Seven quantum particles joined as a network of 11 bonds: bounds from springs

Seven distinguishable particles of mass 1, except that number 2 has mass 4, move in the two-dimensional continuum at zero total momentum. They are bonded along 12, 16, 23, 26, 34, 35, 36, 37, 45, 56, 57, and H = Σpᵢ²/2mᵢ + Σ_bonds v(r), with ħ = 1. Bound the ground-state energy E for v = ln r and v = r⁶.

Bounds are rounded outwards (lower ones down, upper ones up), and the constants in their formulas in the safe direction. Percentages come from the printed numbers.

If the kinetic energy is at least Σap², with each p conjugate to its bond, then E is at least the sum of the lowest levels e(a) of ap² + v. The naive split divides each particle's 1/2m equally among its bonds. Any springs kr²/2 on the bonds give a split that wastes nothing: if their ground state has ⟨r²⟩ = D on a bond, then a = kD²/2 and p = Σₗ⟨rₗ·r⟩pₗ/⟨r²⟩ (optimized Hall–Post). In the tables D, a and e are rounded down in turn, and sums count each bond of a row. For k = 1 the normal modes' z = ω² solve (z − 2)(4z⁵ − 71z⁴ + 464z³ − 1356z² + 1696z − 680) = 0, and are 0.740, 1.93, 2, 3.68, 5.34, 6.06, so Σω = ΣD ≈ 10.35.
bonds | naive a | D | a
12 | 1/4 + 1/24 = 7/24 | 0.8738 | 0.3817
16 | 1/4 + 1/8 = 3/8 | 1.0723 | 0.5749
23 | 1/24 + 1/10 = 17/120 | 0.7405 | 0.2741
26 | 1/24 + 1/8 = 1/6 | 0.7244 | 0.2623
34, 37 | 1/10 + 1/4 = 7/20 | 1.0414 | 0.5422
35 | 1/10 + 1/8 = 9/40 | 0.8638 | 0.3730
36 | 1/10 + 1/8 = 9/40 | 0.9012 | 0.4060
45, 57 | 1/4 + 1/8 = 3/8 | 1.0640 | 0.5660
56 | 1/8 + 1/8 = 1/4 | 0.9669 | 0.4674

For v = ln r, scaling gives e(a) ≥ 0.526508 + (ln a)/2. The best springs obey k ∝ 1/D, solved by iteration (0.07 s) and rounded.
bond | naive e | e at k = 1 | tuned k | D | a | e
12 | −0.0896 | 0.0449 | 0.77 | 1.0155 | 0.3970 | 0.0645
16 | 0.0360 | 0.2497 | 0.61 | 1.2876 | 0.5056 | 0.1855
23 | −0.4507 | −0.1207 | 0.98 | 0.7960 | 0.3104 | −0.0585
26 | −0.3694 | −0.1427 | 1 | 0.7827 | 0.3063 | −0.0651
34 (×2) | 0.0015 | 0.2204 | 0.59 | 1.3297 | 0.5215 | 0.2009
35 | −0.2194 | 0.0334 | 0.75 | 1.0409 | 0.4063 | 0.0761
36 | −0.2194 | 0.0758 | 0.76 | 1.0260 | 0.4000 | 0.0683
45 (×2) | 0.0360 | 0.2419 | 0.57 | 1.3787 | 0.5417 | 0.2199
56 | −0.1667 | 0.1462 | 0.68 | 1.1509 | 0.4503 | 0.1275
Summing over bonds gives E ≥ −1.4042 (naive), 1.2112 (k = 1) and 1.2399 (tuned k). Parabolas α + 1.63 kr²/2 that touch v lie above it, so envelope theory gives Σα + Σω ≤ −6.2356 + 8.6145 × √1.63, and E ≤ 4.7627. A Gaussian with variances sD has ⟨H⟩ ≤ 2.1537/s + 5.5 ln s + 1.2447, so E ≤ 1.5882 at s = 0.392. Write it as exp(−ρ²/4s). Any function of this hyperradius ρ sees at most −0.71790∇² + 11 ln ρ − 11.951 in 12 dimensions, the operator that reproduces those terms, so E ≤ 1.5137.
Thus 1.2399 ≤ E ≤ 1.5137. Relative to ⟨T⟩ = 5.5, the three splits fall short by 53%, 5.5% and 5.0%, and the envelope misses by 59%. Tuning the springs closes 9% of the gap left at k = 1.

For v = r⁶, scaling gives e(a) ≥ 2.60938 a^(3/4). The best springs obey k ∝ D², solved by iteration (0.06 s) and rounded.
bond | naive e | e at k = 1 | tuned k | D | a | e
12 | 1.035 | 1.2671 | 0.75 | 0.9844 | 0.3633 | 1.2210
16 | 1.250 | 1.7227 | 1 | 1.1395 | 0.6492 | 1.8872
23 | 0.602 | 0.9884 | 0.61 | 0.8926 | 0.2430 | 0.9031
26 | 0.680 | 0.9563 | 0.58 | 0.8641 | 0.2165 | 0.8281
34 (×2) | 1.187 | 1.6487 | 0.93 | 1.0984 | 0.5610 | 1.6914
35 | 0.852 | 1.2454 | 0.71 | 0.9563 | 0.3246 | 1.1221
36 | 0.852 | 1.3271 | 0.8 | 1.0194 | 0.4156 | 1.3506
45 (×2) | 1.250 | 1.7027 | 0.95 | 1.1104 | 0.5856 | 1.7467
56 | 0.922 | 1.4750 | 0.87 | 1.0601 | 0.4888 | 1.5254
Summing over bonds gives E ≥ 11.067 (naive), 15.6848 (k = 1) and 15.7137 (tuned k). Parabolas α + 2.79 kr²/2 that touch v lie below it, so envelope theory gives Σα + Σω ≥ −5.289 + 9.493 × √2.79, and E ≥ 10.567. A Gaussian with variances sD has ⟨H⟩ ≤ 2.3734/s + 590.68 s³, so E ≤ 16.542 at s = 0.191. Functions of its hyperradius see at most −0.79114∇² + 0.21975 ρ⁶ in 12 dimensions, so E ≤ 16.264.
Thus 15.7137 ≤ E ≤ 16.264. Relative to the best upper bound, the three splits fall short by 32%, 3.6% and 3.4%, and the envelope misses by 35%. Tuning the springs closes 5% of the gap left at k = 1.